Order of two Bloch levels at Γ in an orthorhombic lattice with space group Pccn

A particle in the infinite continuum has H = −∇² + V, with

V = 1.5 C₁ + C₂ − C₃
C₁ = sin x sin y
C₂ = sin y sin 2z
C₃ = sin 2x cos y sin z

The coordinates are the phases bᵢ·r of the cell's reciprocal basis, so ∇² = ∂x² + 0.75∂y² + 1.25∂z², with energies in units of ħ²b₁²/2m. Reciprocal vectors G = (h, j, l) have integer entries, and |G|² = h² + 0.75j² + 1.25l².

At Bloch vector k = (0, 0, 0), sector A is even under (x, y, z) → (−x + π, y, z + π), and odd under (x, −y + π, z + π) and (x + π, y + π, −z). Sector B is even under (−x + π, y, z + π) and (x, −y + π, z + π), and odd under (x + π, −y, −z + π). Bound their lowest levels, E_A and E_B, and Δ = E_B − E_A.

Bounds are rounded outwards (lower ones down, upper ones up). Percentages, and bounds on Δ for this V, come from the printed numbers.

Term by term V ≥ −(1.5×1 + 1×1 + 1×1) = −3.5, and subdividing the cell proves V ≥ v = −2.51.

Sector A has symmetrized waves of kinetic energy 0.75, 2.25, 3, …, of which 14 are needed.

function | kinetic energy t | mean square
f₁ = cos y | 0.75 | 1/2
f₂ = cos x sin y sin z | 3 | 1/8
f₃ = sin x sin 2y | 4 | 1/4
f₄ = cos 2x cos y | 4.75 | 1/4
f₅ = sin 2x sin z | 5.25 | 1/4
f₆ = sin x cos y sin 2z | 6.75 | 1/8
f₇ = cos 3y | 6.75 | 1/2
f₈ = sin 2y sin 2z | 8 | 1/4
f₉ = sin 2x cos 2y sin z | 8.25 | 1/8
f₁₀ = cos x sin 3y sin z | 9 | 1/8
f₁₁ = cos 2x cos 3y | 10.75 | 1/4
f₁₂ = cos 3x sin y sin z | 11 | 1/8
f₁₃ = sin x cos 3y sin 2z | 12.75 | 1/8
f₁₄ = cos 3x sin 3y sin z | 17 | 1/8

C₁f₁ = (1/2) f₃
C₂f₁ = (1/2) f₈
C₃f₁ = (1/2) f₅ + (1/2) f₉
Vf₁ = 0.75 f₃ − 0.5 f₅ + 0.5 f₈ − 0.5 f₉
C₁f₃ = (1/4) f₁ − (1/4) f₄ − (1/4) f₇ + (1/4) f₁₁
C₂f₃ = (1/2) f₆ − (1/2) f₁₃
C₃f₃ = (1/4) f₂ + (1/4) f₁₀ − (1/4) f₁₂ − (1/4) f₁₄
Vf₃ = 0.375 f₁ − 0.25 f₂ − 0.375 f₄ + 0.5 f₆ − 0.375 f₇ − 0.25 f₁₀ + 0.375 f₁₁ + 0.25 f₁₂ − 0.5 f₁₃ + 0.25 f₁₄

So f₁ has energy θ = 0.75, and squared couplings (after normalization) w₃ = 0.75²/2 = 0.28125, w₅ = 0.5²/2 = 0.125, w₈ = 0.5²/2 = 0.125 and w₉ = 0.5²/4 = 0.0625. Orthogonal to f₁ and f₃, H ≥ t + v ≥ 2.25 − 2.51 = −0.26. So E = −0.27 is a lower bound if the Schur complement of H − E on f₁ and f₃ is nonnegative. Each other function lowers that by at most the product of its couplings over t + v − E, which leaves 1/2 × [[a, b], [b, c]], with
a = 1.02 − 0.125/3.01 − 0.125/5.76 − 0.0625/6.01 ≥ 0.946
c = 2.135 − 0.015625/0.76 − 0.0703125/2.51 − 0.203125/4.51 − 0.015625/6.76 − 0.0703125/8.51 − 0.015625/8.76 − 0.0625/10.51 − 0.015625/14.76 ≥ 2.022
b = 0.375
As a > 0 and ac ≥ b², E_A ≥ −0.27. From above, f₁ + u f₃ has energy (0.75 + 0.75 u + 2 u²)/(1 + 0.5 u²), and u = −0.22 gives E_A ≤ 0.67.

Sector B starts at t = 0.75, 1, 3, …, of which ten are needed.

function | t | mean square
g₁ = sin y | 0.75 | 1/2
g₂ = sin x | 1 | 1/2
g₃ = cos x cos y sin z | 3 | 1/8
g₄ = sin x cos 2y | 4 | 1/4
g₅ = cos 2x sin y | 4.75 | 1/4
g₆ = sin 2z | 5 | 1/2
g₇ = sin x sin y sin 2z | 6.75 | 1/8
g₈ = cos 2y sin 2z | 8 | 1/4
g₉ = sin 2x sin 2y sin z | 8.25 | 1/8
g₁₀ = cos 3x cos y sin z | 11 | 1/8

C₁g₁ = (1/2) g₂ − (1/2) g₄
C₂g₁ = (1/2) g₆ − (1/2) g₈
C₃g₁ = (1/2) g₉
Vg₁ = 0.75 g₂ − 0.75 g₄ + 0.5 g₆ − 0.5 g₈ − 0.5 g₉
C₁g₂ = (1/2) g₁ − (1/2) g₅
C₂g₂ = g₇
C₃g₂ = (1/2) g₃ − (1/2) g₁₀
Vg₂ = 0.75 g₁ − 0.5 g₃ − 0.75 g₅ + g₇ + 0.5 g₁₀

Here θ = 0.75, and w₂ = 0.75² = 0.5625, w₄ = 0.75²/2 = 0.28125, w₆ = 0.5² = 0.25, w₈ = 0.5²/2 = 0.125 and w₉ = 0.5²/4 = 0.0625. Keeping g₁ and g₂, with E = −0.18 below 3 − 2.51:
a = 0.93 − 0.28125/1.67 − 0.25/2.67 − 0.125/5.67 − 0.0625/5.92 ≥ 0.635
c = 1.18 − 0.0625/0.67 − 0.28125/2.42 − 0.25/4.42 − 0.0625/8.67 ≥ 0.906
b = 0.75
As a > 0 and ac ≥ b², E_B ≥ −0.18. From above, g₁ + u g₂ has energy (0.75 + 1.5 u + u²)/(1 + u²), and u = −0.85 gives E_B ≤ 0.12.

So far −0.85 ≤ Δ ≤ 0.39, which leaves the order open. Now let P project on a sector's n functions of least kinetic energy, listed above or not. Ritz's upper bound ignores the rest. Schur's lower bound keeps the couplings to them, but lowers V to −2.51 among them. Aronszajn's lowers W = V + 2.51 ≥ 0 to WP(PWP)⁻¹PW, and also bounds the second level, which Temple's inequality needs.

sector | n | Ritz (upper) | Schur | Aronszajn | Temple | (upper − best lower)/splitting | time
A | 1 | 0.75 | −0.27 | −0.27 | no bound | 157% | 4 ms
A | 3 | 0.75 | 0.39 | 0.43 | 0.17 | 49% | 4 ms
A | 7 | 0.637 | 0.595 | 0.596 | 0.476 | 6.3% | 5 ms
A | 16 | 0.6097 | 0.6075 | 0.6076 | 0.5960 | 0.32% | 6 ms
A | 38 | 0.608057 | 0.607995 | 0.607995 | 0.607223 | 0.0096% | 9 ms
A | 84 | 0.60800242 | 0.60800186 | 0.60800186 | 0.60799074 | 8.6×10⁻⁵% | 21 ms
B | 1 | 0.75 | −1.76 | −1.54 | no bound | 353% | 4 ms
B | 3 | 0.11 | −0.15 | −0.12 | −0.55 | 36% | 5 ms
B | 7 | 0.007 | −0.059 | −0.053 | −0.214 | 9.3% | 5 ms
B | 18 | −0.0366 | −0.0406 | −0.0405 | −0.0610 | 0.60% | 6 ms
B | 40 | −0.03965 | −0.03984 | −0.03984 | −0.04189 | 0.029% | 9 ms
B | 90 | −0.03981909 | −0.03981975 | −0.03981975 | −0.03983217 | 0.00010% | 22 ms

Hence −0.64782217 ≤ Δ ≤ −0.64782095, and B is lower. Among all the levels at this k (uncertified), E_A is band 3 and E_B is band 2.

First-order perturbation theory gives Δ = 0, missing the splitting. Second order gives 0.75 − 0.28125/3.25 − 0.125/4.5 − 0.125/7.25 − 0.0625/7.5 ≈ 0.61011 for A, which is provably too high, by about 0.33% of |Δ|. For B it gives 0.75 − 0.5625/0.25 − 0.28125/3.25 − 0.25/4.25 − 0.125/7.25 − 0.0625/7.5 ≈ −1.67094, which is provably too low, by about 252% of |Δ|.

By Hellmann–Feynman, ⟨C⟩ is a level's slope in that term's amplitude. Every term has mean 0 in f₁ and g₁. The means in the converged states are uncertified, and the last column is proved.

term | mean in state A | in state B | Δ without the term
C₁ | −0.12 | −0.58 | [−0.0302, −0.0301]
C₂ | −0.04 | −0.13 | [−0.600, −0.599]
C₃ | 0.07 | 0.03 | [−0.671, −0.670]